The mixture A₄BC in a one-dimensional trap, with Gaussian forces

Four bosons A of mass 1, one particle B of mass 4 and one particle C of mass 1 move in ℝ, each with p²/2m + ½mx² (ħ = ω = 1). A pair at distance r has V = 0.5 exp(−r²/2.25) for AA, V = −0.5 exp(−r²/2.25) for AB, V = exp(−r²/2.25) for AC and V = −0.5 exp(−r²/2.25) for BC. E is the ground-state energy.

Bounds, including those on the pairs' levels, are rounded outwards (lower ones down, upper ones up). The gap and percentages come from the printed numbers.

The total mass is 4 + 4 + 1 = 9. Post's identity makes H − 1/2 a sum of pair terms ½wp² + ½kr² + V, with k = mm′/9 and w = (m + m′)²/(9mm′). Bazley's projection certifies their levels.
pair | number | k | w | √(wk) | first order | level ≥
AA | 6 | 1/9 | 4/9 | 0.2222 | 0.1111 + 0.3638 | 0.4217
AB | 4 | 4/9 | 25/36 | 0.5556 | 0.2778 − 0.4009 | −0.1316
AC | 4 | 1/9 | 4/9 | 0.2222 | 0.1111 + 0.7276 | 0.5859
BC | 1 | 4/9 | 25/36 | 0.5556 | 0.2778 − 0.4009 | −0.1316
So E ≥ 0.5 + 6 × 0.4217 − 4 × 0.1316 + 4 × 0.5859 − 0.1316 = 4.7158.

The internal kinetic energy of A₄ can be reshared, since any normalized mix of pᵢ − P/N, pⱼ − P′/N′ and two species' relative momentum is conjugate to r, with P and P′ their total momenta. A share s from N bosons of total mass M gives like pairs w = 4s/M, and n unlike pairs √w = Σ√(s(N − 1)²/Mn) + √((M + M′)²/9MM′n). A gives 0.22 (was 4/9) to AA, 0.61 (was 4/9) to AB and 0.17 (was 1/9) to AC (0.15 s to optimize).
pair | w, rounded down | √(wk) | first order | level ≥
AA | 0.22 × 1 ≥ 0.22000 | 0.1563 | 0.0782 + 0.3922 | 0.3994
AB | [√(0.61 × 9/16) + √(1/9)]² ≥ 0.84474 | 0.6127 | 0.3064 − 0.3937 | −0.0959
AC | [√(0.17 × 9/16) + √(25/144)]² ≥ 0.52693 | 0.2420 | 0.1210 + 0.7129 | 0.5992
BC | 25/36 ≥ 0.69444 | 0.5556 | 0.2778 − 0.4009 | −0.1316
Now E ≥ 0.5 + 6 × 0.3994 − 4 × 0.0959 + 4 × 0.5992 − 0.1316 = 4.7780.

From above take exp(−½Σar²), with a = 0.044 for AA, 0.54 for AB, −0.016 for AC and 0.51 for BC. A pair has ⟨r²⟩ = (1/2)R and ⟨exp(−r²/2.25)⟩ = (1 + R/2.25)^(−1/2), where R is its resistance in a network of conductances a. Modes within A have stiffness 4 × 0.044 + 1 × 0.54 − 1 × 0.016 = 0.7. Energies are rounded up.
pair | R | (1/4)a(1/m + 1/m′) | (1/4)kR | ⟨V⟩ | all such pairs
AA | 2/0.7 ≈ 2.857 | 0.0220 | 0.0794 | 0.3319 | 2.5998
AB | (3/4)/0.7 + 1/2.087 ≈ 1.5506 | 0.1688 | 0.1723 | −0.3847 | −0.1744
AC | (3/4)/0.7 + 1/0.34858 ≈ 3.9402 | −0.0080 | 0.1095 | 0.6029 | 2.8176
BC | 1/0.4440 ≈ 2.252 | 0.1594 | 0.2503 | −0.3534 | 0.0563
With the centre of mass, E ≤ 5.7993.

So 4.7780 ≤ E ≤ 5.7993. The gap 1.0213 is 16% of the trial state's Σ|⟨V⟩| = 6.30, and resharing closed 6% of Post's. Gaussians of the unrounded widths overshoot the reshared levels by totals of 0.1869 for AA, 0.0788 for AB, 0.5865 for AC and 0.1056 for BC, leaving 0.0635 for the trial state's extra kinetic energy and rounding. Repulsion wins, as E is above the free 3.

Changing only AB gives:
V for AB | A's share to AB | Post | reshared | upper
0.5 exp(−r²/2.25) | 0.41 | 7.911 | 7.946 | 8.759
−0.25 exp(−r²/2.25) | 0.57 | 5.542 | 5.592 | 6.561
−exp(−r²/2.25) | 0.66 | 3.026 | 3.120 | 4.236